Ground state of 22 particles with the Coulomb repulsion 1/r on a cone

22 identical classical particles lie on the cone z = 2ρ, ρ ≤ 1 (ρ is the distance from the z axis). Each of the 231 pairs adds v = 1/r, with r the straight-line distance. Enclose the lowest energy E₀ over all configurations.

Bounds, including the cost of any other n, are rounded outwards (lower ones down, upper ones up). Gaps come from the printed bounds.

The tangent in r² at r = 1.81 gives v ≥ 0.82872 − 0.084321r² (rounded outwards). All points lie in a ball of squared radius 1.5625, so Σ_pairs r² ≤ 756.25, and E₀ ≥ 127.6. A regular 22-gon at ρ = 1 has the distances 0.285, 0.563, 0.831, 1.081, 1.31, 1.511, 1.683, 1.819, 1.919, 1.98, 2. Unrounded, they give v = 3.513, 1.775, 1.204, 0.9248, 0.7635, 0.6616, 0.5944, 0.5497, 0.5211, 0.5051, 0.5000, so E₀ ≤ 247.8.

The best of 600 numerical descents (point group Cs), with its particles grouped by place on the meridian, and with distances and energies from the unrounded positions:
particles | ρ | z | azimuths φ (°) | nearest r | Σv within
1 | 0 | 0 | – | 0.358 | 0
1 | 0.16 | 0.32 | 166 | 0.358 | 0
2 | 0.32 | 0.64 | 50 282 | 0.524 | 1.740
1 | 0.532 | 1.063 | 166 | 0.715 | 0
4 | 0.65 to 0.66 | 1.3 to 1.32 | 23 99 233 309 | 0.71 to 0.77 | 6.148
13 | 1 | 2 | 0 28 56 84 112 139 166 193 221 249 276 304 332 | 0.47 to 0.48 | 72.354
Pairs between rows add 112.336. The total, verified and rounded up, gives E₀ ≤ 192.578.

Let K(x, x′) = Σ_m K_m(s, s′) cos m(φ − φ′), s being the place on the meridian. If each K_m is a positive semidefinite form in a few functions of s, then Σ_ij K, with i = j included, is a sum of squares. Subtracting it and sharing the one-body terms among the pairs gives E₀ ≥ 231 min [v − 2K(x, x′) + W(x) + W(x′)] with W = −K(x, x)/21. With functions adapted to the trial configuration above, a semidefinite program picks K at sampled positions, and the minimum is then bounded rigorously on small cells that cover all positions. Its dual, the relaxed optimum, is a pair distribution that no configuration need have. The table gives its (uncertified) particle count and mean z in zones cut midway between the rows above. Gaps are relative to 22a|v′(a)| = 45.9, with a = 0.479 the median nearest distance.
functions for m = 0, 1, … | relaxed optimum | lower bound | gap | seconds
5 2 1 1 | 1.8 at ≈0, 0.02 at 0.37, 2.62 at 0.68, 1.6 at 1.14, 0.2 at 1.4, 15.76 at 2 | 173.7 | 41% | 5.6
6 4 3 2 1 | 2.08 at ≈0, 0.21 at 0.42, 2.16 at 0.7, 1.48 at 1.09, 0.87 at 1.38, 15.2 at 2 | 182.72 | 21% | 6.6
8 6 5 4 3 2 1 1 | 1.5 at ≈0, 0.14 at 0.37, 2.08 at 0.54, 2.52 at 1.1, 1.76 at 1.3, 14 at 2 | 190.19 | 5.2% | 7.3
11 9 8 6 6 4 4 3 2 1 1 1 | 1.06 at ≈0, 1.28 at 0.37, 1.68 at 0.68, 1.1 at 1.07, 3.56 at 1.3, 13.32 at 2 | 192.284 | 0.64% | 15
13 12 11 10 9 8 6 6 5 4 3 3 2 1 1 1 | 1 at ≈0, 1.04 at 0.33, 2.04 at 0.66, 0.93 at 1.09, 3.7 at 1.29, 13.29 at 2 | 192.391 | 0.41% | 34

A harmonic costs nothing on a thin ring where its own sum vanishes. On the trial's largest row, the unrounded angles give Σ_ij cos m(φ − φ′) = 0.005, 0.003, 0.002, 0.0009, 0.002, 1×10⁻⁵, 1×10⁻⁶, 0.01, 0.002, 0.02, 0.09, 0.76, 166.9, 0.9 for m = 1 to 14. Most of the best kernel's gap of 0.187 is lost in passing from sampled positions to whole cells.

The number n of particles with z < 1.6875 is 9 in the trial and 8.71 in the best kernel's relaxed optimum. Once n is fixed, pairs with two, one or no particles there can have separate minima. For n = 9 a new kernel gives 36 × 0.838213 + 117 × 0.839951 + 78 × 0.821443 ≥ 192.522. One more kernel is made for n = 0 to 8 together and one for n = 10 to 22 together (80 s in all), and each n takes the best bound from any kernel, the earlier ones included:
n | E, at least
0 to 6 | 193.790
7 | 193.256
8 | 192.694
9 | 192.522
10 | 193.084
11 | 194.032
12 to 22 | 194.986
Every ground state thus has n = 9, and any other n costs at least 0.11 more. In all, 192.522 ≤ E₀ ≤ 192.578, a gap of 0.12% against the tangent's 142%.